The first gap of the optical superlattice −3 cos 2x + 3 cos 6x − 2 cos 8x

An atom on the infinite line has H = −d²/dx² + V with V = −3 cos 2x + 3 cos 6x − 2 cos 8x, of period π, in recoil units. Bound the gap between bands 1 and 2.

Bounds are rounded outwards (lower ones down, upper ones up). Percentages, and bounds on the gap for this V, come from the printed numbers.

V is even, so by Floquet theory gap n lies between the levels aₙ and bₙ that grow out of cos nx and sin nx. Here they are a₁ and b₁, of antiperiod π. Subdividing the period proves V ≥ v = −3.98, against −8 from the amplitudes alone.

a₁ is the lowest level among cos x, cos 3x, cos 5x, …, where
V cos x = −1.5 cos x − 1.5 cos 3x + 1.5 cos 5x + 0.5 cos 7x − cos 9x
V cos 3x = −1.5 cos x + 1.5 cos 3x − 2.5 cos 5x + 1.5 cos 9x − cos 11x
V cos 5x = 1.5 cos x − 2.5 cos 3x − 1.5 cos 7x + 1.5 cos 11x − cos 13x
Twice the mean of f(H − E)g, for f and g up to cos 5x, is the matrix

  [−0.5 − E, −1.5, 1.5]
  [−1.5, 10.5 − E, −2.5]
  [1.5, −2.5, 25 − E]

At E = −0.75 its pivots in Gaussian elimination (exact in sign) are 0.250, 2.25 and −2.03. As one is negative, min–max gives a₁ < −0.75. On the omitted waves H − E ≥ q² + v − E, where q ≥ 7 is the wave number. So the Schur complement is at least the matrix minus Σ uuᵀ/(q² + v − E), with u each wave's column of couplings. For the lower bound take E = −0.77:

omitted | u | denominator
cos 7x | (0.5, 0, −1.5) | 49 − 3.98 + 0.77 = 45.79
cos 9x | (−1, 1.5, 0) | 81 − 3.98 + 0.77 = 77.79
cos 11x | (0, −1, 1.5) | 121 − 3.98 + 0.77 = 117.79
cos 13x | (0, 0, −1) | 169 − 3.98 + 0.77 = 165.79

The entries that change are
(1, 1): 0.27 − 0.25/45.79 − 1/77.79 ≈ 0.251685
(1, 2): −1.5 + 1.5/77.79 ≈ −1.480717
(1, 3): 1.5 + 0.75/45.79 ≈ 1.516379
(2, 2): 11.27 − 2.25/77.79 − 1/117.79 ≈ 11.232586
(2, 3): −2.5 + 1.5/117.79 ≈ −2.487265
(3, 3): 25.77 − 2.25/45.79 − 2.25/117.79 − 1/165.79 ≈ 25.695729

The pivots become 0.252, 2.52 and 0.141. As none is negative, a₁ ≥ −0.77.

b₁ is the lowest level among sin x, sin 3x, sin 5x, …, where
V sin x = 1.5 sin x − 1.5 sin 3x − 1.5 sin 5x + 2.5 sin 7x − sin 9x
V sin 3x = −1.5 sin x − 1.5 sin 3x − 0.5 sin 5x + 1.5 sin 9x − sin 11x
V sin 5x = −1.5 sin x − 0.5 sin 3x − 1.5 sin 7x + 1.5 sin 11x − sin 13x
Up to sin 5x the matrix is

  [2.5 − E, −1.5, −1.5]
  [−1.5, 7.5 − E, −0.5]
  [−1.5, −0.5, 25 − E]

At E = 1.98 its pivots are 0.520, 1.19 and −0.836. As one is negative, b₁ < 1.98. For the lower bound take E = 1.84:

omitted | u | denominator
sin 7x | (2.5, 0, −1.5) | 49 − 3.98 − 1.84 = 43.18
sin 9x | (−1, 1.5, 0) | 81 − 3.98 − 1.84 = 75.18
sin 11x | (0, −1, 1.5) | 121 − 3.98 − 1.84 = 115.18
sin 13x | (0, 0, −1) | 169 − 3.98 − 1.84 = 163.18

The entries that change are
(1, 1): 0.66 − 6.25/43.18 − 1/75.18 ≈ 0.50196
(1, 2): −1.5 + 1.5/75.18 ≈ −1.48005
(1, 3): −1.5 + 3.75/43.18 ≈ −1.41315
(2, 2): 5.66 − 2.25/75.18 − 1/115.18 ≈ 5.62139
(2, 3): −0.5 + 1.5/115.18 ≈ −0.48698
(3, 3): 23.16 − 2.25/43.18 − 2.25/115.18 − 1/163.18 ≈ 23.08223

The pivots become 0.502, 1.26 and 1.88. As none is negative, b₁ ≥ 1.84.

So 2.59 ≤ b₁ − a₁ ≤ 2.75. With other numbers of waves in each sector:

waves | a₁ | b₁ | uncertainty/gap | time
1 | [−1.00, −0.49] | [1.57, 2.51] | 55% | 3 ms
2 | [−0.778, −0.700] | [1.81, 2.09] | 14% | 2 ms
3 | [−0.770, −0.753] | [1.84, 1.98] | 6.0% | 2 ms
4 | [−0.7688, −0.7603] | [1.8598, 1.8635] | 0.46% | 2 ms
5 | [−0.76844, −0.76806] | [1.85997, 1.86037] | 0.030% | 2 ms
6 | [−0.7684194, −0.7684115] | [1.85998, 1.86012] | 0.0056% | 2 ms
7 | [−0.7684193, −0.7684160] | [1.859987, 1.860003] | 0.00073% | 2 ms

The gap therefore lies in [2.6284030, 2.6284223].

A band's Wannier function is centred on x = 0 if its two edges have the same parity, and on π/2 otherwise (Kohn, Zak). Certified with up to 24 waves, and rounded outwards:

band | bottom | top | centre
1 | a₀ ≥ −1.00 | a₁ ≤ −0.76 | 0
2 | b₁ ≥ 1.85 | b₂ ≤ 3.29 | 0
3 | a₂ ≥ 4.75 | b₃ ≤ 7.86 | π/2

Changing one amplitude:

amplitude of cos 8x | a₁ − b₁
2 | [−2.79, −2.78]
0 | [−2.72, −2.71]
−1 | [−2.68, −2.67]
−2 | [−2.63, −2.62]
−4 | [−2.54, −2.53]
−6 | [−2.45, −2.44]